The transverse-field Ising model on a butterfly with four outer sites, at Γ = 0.5

With Pauli matrices on 8 sites, H = C − Γ Σ Xᵢ and C = Σ J ZᵢZⱼ over 13 bonds:
J = 2 on 1–5, 1–6, 2–7, 2–8
J = 1 on 1–3, 1–4, 2–3, 2–4, 3–5, 3–7, 4–6, 4–8
J = −1 on 1–2
Bound the lowest energy E₀.

Bounds are rounded outwards (lower ones down, upper ones up), and the values g(b) are rounded down before they are summed. Errors come from the printed bounds.

C is least, −9, in 8 configurations, such as {1,2} down, which frustrates 3–5, 3–7, 4–6, 4–8. So −9 − 8×0.5 = −13 ≤ E₀ ≤ −9. Give each site half of its bonds' energy, of size at most ½Σ|J|. Xᵢ anticommutes with that, so E₀ ≥ −4×√(0.5² + 1.5²) − 2×√(0.5² + 2²) − 2×√(0.5² + 3.5²) ≥ −17.519. That ignores frustration. Sharing out only 0.15C, and bounding the rest by C's minimum, E₀ ≥ −0.85×9 − 4×√(0.5² + 0.225²) − 2×√(0.5² + 0.3²) − 2×√(0.5² + 0.525²) ≥ −12.460.

No off-diagonal element is positive, so E₀ ≥ min Hψ/ψ over configurations, for any ψ > 0 (Barta). Take ψ = r^(C/2) with r = 0.66. If flipping site i raises C by 2bᵢ, then Hψ/ψ = Σ g(bᵢ) with g(b) = −b/2 − 0.5×0.66ᵇ, which is at least −3.528 at b = 7, −2.563 at 5, −2.095 at 4, −1.644 at 3, −1.218 at 2, −0.83 at 1, −0.5 at 0, −0.258 at −1, −0.148 at −2, −0.24 at −3, −0.636 at −4, −1.493 at −5, −5.666 at −7. The worst configuration at each value of C:
C | configurations | down spins of the worst | Hψ/ψ
−9 | 8 | {1,2} | 2g(7) + 4g(1) + 2g(0) ≥ −11.376
−7 | 24 | {1,2,5} | g(7) + g(3) + g(2) + 3g(1) + g(0) + g(−1) ≥ −9.638
−5 | 32 | {1,2,5,6} | g(7) + 2g(2) + 2g(1) + 3g(−1) ≥ −8.398
−3 | 32 | {1…5} | 4g(3) + g(0) + g(−1) + g(−2) + g(−3) ≥ −7.722
−1 | 34 | {3,5,6} | g(5) + g(3) + g(2) + g(1) + g(−1) + g(−2) + 2g(−3) ≥ −7.141
1 | 40 | {1,3} | 2g(3) + g(2) + g(1) + g(−1) + g(−2) + g(−3) + g(−5) ≥ −7.475
3 | 32 | {5,6} | 3g(3) + 2g(−2) + 2g(−3) + g(−5) ≥ −7.201
5 | 16 | {1} | g(5) + 2g(1) + 2g(−2) + 2g(−3) + g(−7) ≥ −10.665
7 | 20 | {1,5} | 2g(1) + g(0) + g(−1) + g(−2) + 2g(−3) + g(−7) ≥ −8.712
9 | 16 | {1,5,6} | 2g(0) + 2g(−1) + 3g(−3) + g(−7) ≥ −7.902
15 | 2 | {} | 4g(−3) + 2g(−4) + 2g(−5) ≥ −5.218
So Barta's bound is E₀ ≥ −11.376.

The eigenvector certifies −10.37191 ≤ E₀ ≤ −10.37190. It has mean X ≈ 0.43, and weight ≈ 0.88 on the 8 minima of C. Optimized Barta and Rayleigh bounds, with sizes counted after symmetry, and errors from that upper end relative to the 1.3719 that it gains below −9:
  log ψ ∝ C (1 parameter): −11.360 (72%) and −10.160 (15%)
  a weight per bond (4 parameters): −10.781 (30%) and −10.317 (4.0%)
  + ZᵢZⱼ at distance 2 (9 parameters): −10.490 (8.6%) and −10.351 (1.5%)
  + all ZᵢZⱼ (10 parameters): −10.465 (6.8%) and −10.354 (1.3%)
  + any function of each bᵢ (17 parameters): −10.387 (1.1%) and −10.3667 (0.38%)
Minimizing ⟨H⟩ subject only to ⟨O†O⟩ ≥ 0 needs no enumeration. It gives −10.886 (37%; 33 moments) with O spanned by 1 and single Paulis, −10.597 (16%; 65 moments) with bond ZZ too and −10.3799 (0.58%; 342 moments, 0.3 s) with all bond strings.

The two simple lower bounds at other fields, each retuned, with wC shared out among the sites and the rest bounded by C's minimum:
Γ | w | anticommutation ≥ | r | Barta ≥ | E₀ ≤
0.25 | 0.05 | −10.75 | 0.59 | −10.11 | −9.59
1 | 0.25 | −15.92 | 0.734 | −14.17 | −12.48
3 | 0.8 | −29.74 | 0.8625 | −27.49 | −25.84
10 | 1 | −82.04 | 0.9521 | −81.27 | −80.60